Quenched free energy of a disordered frustrated Ising chain

Ising spins ± sit on an infinite chain. A step adds a spin, with weight x if it equals the last one, times y if it differs from the one before that. Steps are independently of type A with x = 2 or B with x = 1, equally likely, and y = 2 throughout. Bound γ = lim ⟨ln Z⟩/N = −βf per step.

Bounds are rounded outwards (lower ones down, upper ones up), and the gaps between them come from the printed numbers.

The state is the last two spins, equal or not. From the old state (row) to the new (column), the transfer matrices are A = [2 2; 4 1] and B = [1 2; 2 1].

By Jensen, averaging Z itself bounds γ from above: (1/2)A + (1/2)B = [3 4; 6 2]/2 has the characteristic polynomial 2λ² − 5λ − 9 and top eigenvalue (5 + √97)/4 ≈ 3.7122, so γ ≤ 1.3117. Multiplying each type's matrix by some c > 0 only adds ⟨ln c⟩ to γ, but can improve this annealed bound (Morita). Annealing shifts the types' frequencies to 0.592 and 0.408, and c = (2, 3) counters that. It gives [7 10; 14 5]/2, with eigenvalue (6 + √141)/2 ≈ 8.9372, and subtracting (1/2) ln 2 + (1/2) ln 3 leaves γ ≤ 1.2944. Such weights on runs of 2, 3 and 4 steps give 1.2941923, 1.2941877 and 1.2941872. From below, ln Z is convex in the entries' logarithms, so each entry may be replaced by its geometric mean: [1.4142 2; 2.8284 1] has eigenvalue 3.5945, and γ ≥ 1.2794.

End the product of matrices with the column e = (1, 1), which doesn't change γ. A step M after the k steps W multiplies Z by a weighted mean of the ratios of WMe's components to We's, whatever came earlier. So the mean logarithms of the least and greatest ratio bound γ.
k = 0: Ae = (4, 5): 4 to 5; Be = (3, 3): 3. So (1/2) ln 4 + (1/2) ln 3 ≤ γ ≤ (1/2) ln 5 + (1/2) ln 3, or 1.242 ≤ γ ≤ 1.355.
k = 1: AAe = (18, 21): 21/5 to 9/2; ABe = (12, 15): 3; BAe = (14, 13): 13/3 to 14/3; BBe = (9, 9): 3. So (1/4) ln(21/5) + (1/2) ln 3 + (1/4) ln(13/3) ≤ γ ≤ (1/4) ln(9/2) + (1/2) ln 3 + (1/4) ln(14/3), or 1.274 ≤ γ ≤ 1.311.
k = 2: AAAe = (78, 93): 13/3 to 31/7; AABe = (54, 63): 3; ABAe = (54, 69): 9/2 to 23/5; ABBe = (36, 45): 3; BAAe = (60, 57): 30/7 to 57/13; BABe = (42, 39): 3; BBAe = (40, 41): 40/9 to 41/9; BBBe = (27, 27): 3. So 1.288 ≤ γ ≤ 1.301.
k = 3: AAAAe = (342, 405): 135/31 to 57/13; AAABe = (234, 279): 3; AABAe = (246, 285): 95/21 to 41/9; AABBe = (162, 189): 3; ABAAe = (234, 297): 99/23 to 13/3; ABABe = (162, 207): 3; ABBAe = (162, 201): 67/15 to 9/2; ABBBe = (108, 135): 3; BAAAe = (264, 249): 83/19 to 22/5; BAABe = (180, 171): 3; BABAe = (192, 177): 59/13 to 32/7; BABBe = (126, 117): 3; BBAAe = (174, 177): 177/41 to 87/20; BBABe = (120, 123): 3; BBBAe = (122, 121): 121/27 to 122/27; BBBBe = (81, 81): 3. So 1.2922 ≤ γ ≤ 1.2959.

Gaps are relative to the plain annealed bound's excess over the last row's midpoint, 0.0175.
k | sequences | γ ≥ | γ ≤ | gap | time
3 | 16 | 1.2922 | 1.2959 | 21% | <0.01 s
4 | 32 | 1.2936 | 1.2949 | 7.4% | <0.01 s
5 | 64 | 1.29398 | 1.29436 | 2.2% | <0.01 s
6 | 128 | 1.29413 | 1.29426 | 0.74% | <0.01 s
7 | 256 | 1.294166 | 1.294205 | 0.22% | <0.01 s
8 | 512 | 1.294181 | 1.294194 | 0.074% | <0.01 s
10 | 2,048 | 1.2941865 | 1.2941878 | 0.0074% | <0.01 s
12 | 8,192 | 1.29418702 | 1.29418716 | 0.00080% | 0.03 s

The periodic chain AB = [6 6; 6 9] grows at 1.3081 per step, above γ. Long pure stretches, with eigenvalues (3 + √33)/2 and 3, give 1.2869, below γ.